One electron on the bare nuclei of CH₆FPSi (SMILES FC([SiH3])P)

The 10 nuclei of CH₆FPSi are fixed by this idealized Z-matrix, in bohr and degrees:
F1
C2 F1 2.55
Si3 C2 3.45 F1 111
P4 C2 3.45 F1 97 Si3 120
H5 C2 2.05 F1 108 Si3 −125
H6 Si3 2.8 C2 112 F1 175
H7 Si3 2.8 C2 111 F1 −65
H8 Si3 2.8 C2 113 F1 55
H9 P4 2.65 C2 97 F1 50
H10 P4 2.65 C2 97 F1 −50
One nonrelativistic electron in ℝ³ has H = −½Δ − Σ Zᵢ/rᵢ in atomic units. We enclose the deepest levels of this ion, CH₆FPSi⁴⁹⁺.

Bounds are rounded outwards (lower ones down, upper ones up). Percentages come from the printed numbers.

Near a nucleus Z, the other 9 attract by Φ + U₁ + U₂ + …, where the multipole Uₗ has the angular mean square (Mₗrˡ)²/(2l+1), so M₁ is the field. Its 1s level should be near e = −Z²/2 − Φ. Distances are shown rounded, but all sums use them unrounded.
F1: Φ = 6/2.55 + 14/4.97 + 15/4.53 + 1/3.73 + 1/7.35 + 1/6.004 + 1/5.92 + 2×1/4.63 ≈ 9.650, so e ≈ −50.150. The fields, 0.92 from C2, 0.73 from P4, 0.57 from Si3, 0.072 from H5 and 5 more, combine to M₁ = 2.03; M₂ = 0.453 and M₃ = 0.134.
Si3: Φ = 9/4.97 + 6/3.45 + 15/5.81 + 1/4.66 + 3×1/2.8 + 1/7.75 + 1/6.13 ≈ 7.708, so e ≈ −105.708. The fields, 0.50 from C2, 0.44 from P4, 0.36 from F1, 0.13 from H6 and 5 more, combine to M₁ = 1.16; M₂ = 0.217 and M₃ = 0.079.
P4: Φ = 9/4.53 + 6/3.45 + 14/5.81 + 1/4.61 + 1/6.74 + 1/8.23 + 1/6.54 + 2×1/2.65 ≈ 7.527, so e ≈ −120.027. The fields, 0.50 from C2, 0.44 from F1, 0.41 from Si3, 0.14 from H9 and 5 more, combine to M₁ = 1.32; M₂ = 0.205 and M₃ = 0.063.

Cutting space into disjoint balls and their exterior, with Neumann conditions, lowers every level. For a nucleus alone in a ball of radius d, the slopes of hydrogen's regular s and p solutions at Zd give floors, in units of Z²: P (d = 1) has its first two levels above −0.501×225 and −0.126×225; Si (d = 1) has its first two levels above −0.501×196 and −0.127×196; F (d = 1.1) has its first two levels above −0.501×81 and −0.142×81; C (d = 0.7) has no level under −0.522×36; H (d = 0.6) has no level under −2.557. In P4's ball the others attract by at most Σ Z/(distance − 1) ≈ 9/3.53 + 6/2.45 + 14/4.81 + 1/3.61 + 1/5.74 + 1/7.23 + 1/5.54 + 2×1/1.65, which rounds up to 9.9. The exterior's potential is harmonic, so it is lowest on some ball's surface. For each ball, here are that attraction, the floors under its first two levels, and the floor under the potential on its surface.
ball | others | first | second | surface
F1 | 13.7 | −54.3 | −25.3 | −21.9
C2 | 17.4 | −36.2 | – | −26.0
Si3 | 10.2 | −108.4 | −35.1 | −24.2
P4 | 9.9 | −122.7 | −38.3 | −24.9
H5 (the worst H) | 15.2 | −17.8 | – | −16.9
So at most 3 levels lie under ρ = −38.3, set by P4's second level, and the ground energy is at least −122.7, against −1250 for the united atom. The balls tried give no ρ a full hartree above the 1s levels of C, so those aren't enclosed.

With that count, Temple's lower bound lies about σ²/(−38.3 − e) under the energy of a trial function with variance σ². A plain 1s has σ² ≈ M₁²/Z² + 9M₂²/2Z⁴ + 45M₃²/Z⁶. The factor 1 + Σ Uₗ(1/(lZ²) + r/((l+1)Z)), over l ≤ L, cancels those multipoles and gains about 9M₁²/4Z⁴ + 15M₂²/2Z⁶ + 525M₃²/8Z⁸.
F1: σ² ≈ 2.03²/81 + 0.453²/1458 + 0.134²/11810 ≈ 0.051, and with every remainder bounded it is at most 0.052, costing 0.052/11.9 = 0.0044. Polarizing gains 0.0014 + 2.9×10⁻⁶ + 2.7×10⁻⁸, and leaves σ² ≤ 0.00022, 1.8×10⁻⁵, 1.6×10⁻⁵ for L = 1, 2, 3.
Si3: σ² ≈ 1.16²/196 + 0.217²/8537 + 0.079²/167323 ≈ 0.0069, and with every remainder bounded it is at most 0.0069, costing 0.0069/67.4 = 0.00010. Polarizing gains 7.9×10⁻⁵ + 4.7×10⁻⁸ + 2.8×10⁻¹⁰, and leaves σ² ≤ 6.3×10⁻⁶, 8.6×10⁻⁸, 4.5×10⁻⁸ for L = 1, 2, 3.
P4: σ² ≈ 1.32²/225 + 0.205²/11250 + 0.063²/253125 ≈ 0.0077, and with every remainder bounded it is at most 0.0078, costing 0.0078/81.7 = 9.5×10⁻⁵. Polarizing gains 7.7×10⁻⁵ + 2.8×10⁻⁸ + 1.0×10⁻¹⁰, and leaves σ² ≤ 4.4×10⁻⁶, 6.1×10⁻⁸, 4.4×10⁻⁸ for L = 1, 2, 3.

Lehmann's method treats the 3 functions together: if (H−λ)(H−ρ) is negative on the span of m of them, m levels lie between λ and ρ. Terms between sites are bounded by Cauchy–Schwarz. This and Ritz's upper bounds take 0.3 s of interval arithmetic. The table has each level's enclosure without polarization, its widths before rounding as L grows, and the best enclosure.
level | near | L=0 | widths at L=1, 2, 3 | best | width/Φ
1 | P4 | [−120.027527, −120.027431] | 5×10⁻⁸, 7×10⁻¹⁰, 5×10⁻¹⁰ | [−120.027509358, −120.027509356] | 3×10⁻⁸%
2 | Si3 | [−105.70818, −105.70807] | 9×10⁻⁸, 1×10⁻⁹, 6×10⁻¹⁰ | [−105.708149315, −105.708149314] | 1×10⁻⁸%
3 | F1 | [−50.1539, −50.1495] | 2×10⁻⁵, 1×10⁻⁶, 1×10⁻⁶ | [−50.150975, −50.150973] | 2×10⁻⁵%

To more digits F1's e is in [−50.1495505, −50.1495504], so level 3 lies between 0.00142 and 0.00143 below it. The balls' −122.7 was 2.2% too low.